A lower bound from overlapping impurity models for an 11-site piece of the triangular lattice in the Hubbard model

The sites, with one orbital each, lie on a triangular grid:

   1   2
 3   4   5   6   7
           8       9
            10  11

The 15 nearest-neighbour bonds are 1–2, 3–4–5–6–7, 10–11, 1–3, 1–4, 2–4, 2–5, 5–8, 6–8, 7–9, 8–10 and 9–11. The Hamiltonian is H = −t Σ hᵢⱼ + U Σ nᵢ↑nᵢ↓, where hᵢⱼ = Σσ (c†ᵢσ cⱼσ + h.c.) hops along a bond. Here t = 1 and U = 1, so energies are in units of t.

We bound E₀, the lowest energy of this finite lattice model with 12 electrons, by writing H as small impurity models plus free electrons.

Bounds are rounded outwards (lower ones down, upper ones up). Gaps and their percentages come from the printed numbers.

The one-electron levels are −3.136, −2.190, −1.386, −1, −0.276, 0.511, 1 (twice), 1.548, 1.928 and 2, so 12 free electrons close a shell below a gap of 0.489. The best determinant found gives −11.622 and a Lanczos vector of spin 0 over 213,444 determinants gives E₀ ≤ −11.799. The difference, 0.177, serves as the correlation energy.

Let P be the spin-summed density matrix of free electrons at a temperature τ. For τ = 0.3, the best of seven tried for single sites, the chemical potential is 0.60 and the occupations, each rounded from its full value, are over 1.99 (×3), 1.99, 1.90, 1.15, 0.42 (×2), 0.08 and 0.02 (×2). In P, site i is tied to just one other orbital, its bath fᵢ ∝ Σ Pᵢⱼcⱼ over j ≠ i. Since n↑n↓ = 0.5(n − 1)² + 0.5(n − 1), we take from H, for each site, the two-orbital piece 0.5(nᵢ − 1)² − vΣσ(c†ᵢσfᵢσ + h.c.) + a(nᵢ − 1) + b(Σσ f†ᵢσfᵢσ − 1), with fᵢ normalized. What remains has no interaction, and the lowest energies of all the parts add up to a lower bound, although the fᵢ overlap. A piece's lowest energy is taken over all electron numbers. Below, fᵢ is row i of 100P, rounded and without its smallest entries, for the first of the equivalent sites; v, a and b are tuned; and the slack is the piece's mean in the symmetry-averaged trial state less its bound.

sites | fᵢ ∝ | v | a | b | energy ≥ | slack
1 | 50c₃ + 43c₂ + 32c₄ − 23c₅ + 10c₇ + 10c₁₀ − 4c₉ − 4c₁₁ | 0.26 | −0.32 | −0.2 | −0.3321 | 0.044
2 | 45c₅ + 43c₁ − 40c₃ + 38c₄ − 13c₆ − 13c₈ + 4c₉ + 4c₁₁ − 3c₇ − 3c₁₀ | 0.36 | −0.55 | −0.27 | −0.5384 | 0.016
3 | 50c₁ + 49c₄ − 40c₂ − 19c₅ + 6c₆ + 6c₈ − 3c₉ − 3c₁₁ | 0.28 | −0.52 | −0.19 | −0.4017 | 0.017
4 | 49c₃ + 44c₅ + 38c₂ + 32c₁ − 8c₆ − 8c₈ − 7c₇ − 7c₁₀ + 4c₉ + 4c₁₁ | 0.35 | −0.2 | −0.35 | −0.5027 | 0.042
5 | 45c₂ + 44c₄ + 39c₆ + 39c₈ − 23c₁ − 19c₃ − 13c₇ − 13c₁₀ | 0.35 | −0.38 | −0.3 | −0.4982 | 0.033
6, 8 | 58c₇ + 48c₈ + 39c₅ − 17c₁₁ − 13c₂ − 8c₄ − 8c₁₀ + 6c₃ − 4c₉ | 0.36 | −0.29 | −0.33 | −0.5127 | 0.044
7, 10 | 58c₆ + 57c₉ − 13c₅ − 13c₁₀ + 10c₁ − 9c₁₁ − 8c₈ − 7c₄ − 3c₂ | 0.4 | −0.52 | −0.32 | −0.6011 | 0.032
9, 11 | 60c₁₁ + 57c₇ − 17c₈ − 9c₁₀ − 4c₁ + 4c₂ + 4c₄ − 4c₆ − 3c₃ | 0.41 | −0.48 | −0.35 | −0.6149 | 0.039

The 11 pieces add up to at least −5.7305. H's one-body matrix less theirs has eigenvalues e = −1.596, −0.698, 0.181, 0.544, 0.989, 0.992 (twice), 1.019, 1.557, 1.900 and 1.979, and the remainder is Σ e(n − 1) over those orbitals, plus (U/2)(12 − 11) = 0.5. With 12 electrons Σ e(n − 1) is at least −7.036, so E₀ ≥ 0.5 − 7.036 − 5.7305 = −12.2665. The 11 pieces' slacks add up to 0.382, which is 82% of the 0.4675 between this and the upper bound. The pieces take so much hopping that the gap at the Fermi level shrinks from 0.489 to almost nothing in the remainder.

With P unrounded, τ sets how far the baths reach. A piece can also be a bond with its baths (orthogonalized to it and each other), any one-body terms and tuned shares of U. Each bound is found and verified in about 0.2 s for sites and 1.3 s for bonds, and gaps are shares of the correlation energy.

τ | neighbours' share of Σ Pᵢⱼ², i ≠ j | E₀ ≥ from 11 sites | gap | E₀ ≥ from 15 bonds | gap
0.1 | 79% | −12.295 | 280% | −11.915 | 66%
0.2 | 84% | −12.259 | 260% | −11.971 | 97%
0.3 | 88% | −12.246 | 253% | −11.978 | 101%
0.5 | 92% | −12.289 | 277% | −11.975 | 99%
0.7 | 95% | −12.320 | 294% | −11.986 | 106%
1 | 98% | −12.352 | 312% | −12.004 | 116%
2 | 99.6% | −12.400 | 340% | −12.042 | 137%

Without baths, the bounds and gaps are −13.880 (1176%) for sites, −13.367 (886%) for bonds, −12.624 (466%) for triples and −12.228 (242%) for connected sets of four. At best, −11.915 ≤ E₀ ≤ −11.799. At other U, the best of those temperatures give:

U | best determinant | E₀ ≤ | τ | E₀ ≥ from sites | gap | τ | E₀ ≥ from bonds | gap
0.5 | −13.2849 | −13.3290 | 0.1 | −13.4706 | 321% | 0.1 | −13.3688 | 90%
2 | −8.327 | −9.012 | 0.7 | −9.984 | 142% | 0.1 | −9.419 | 59%
4 | −2.869 | −4.450 | 1 | −6.297 | 117% | 1 | −5.436 | 62%
8 | 3.235 | 1.969 | 2 | −0.854 | 223% | 2 | 0.471 | 118%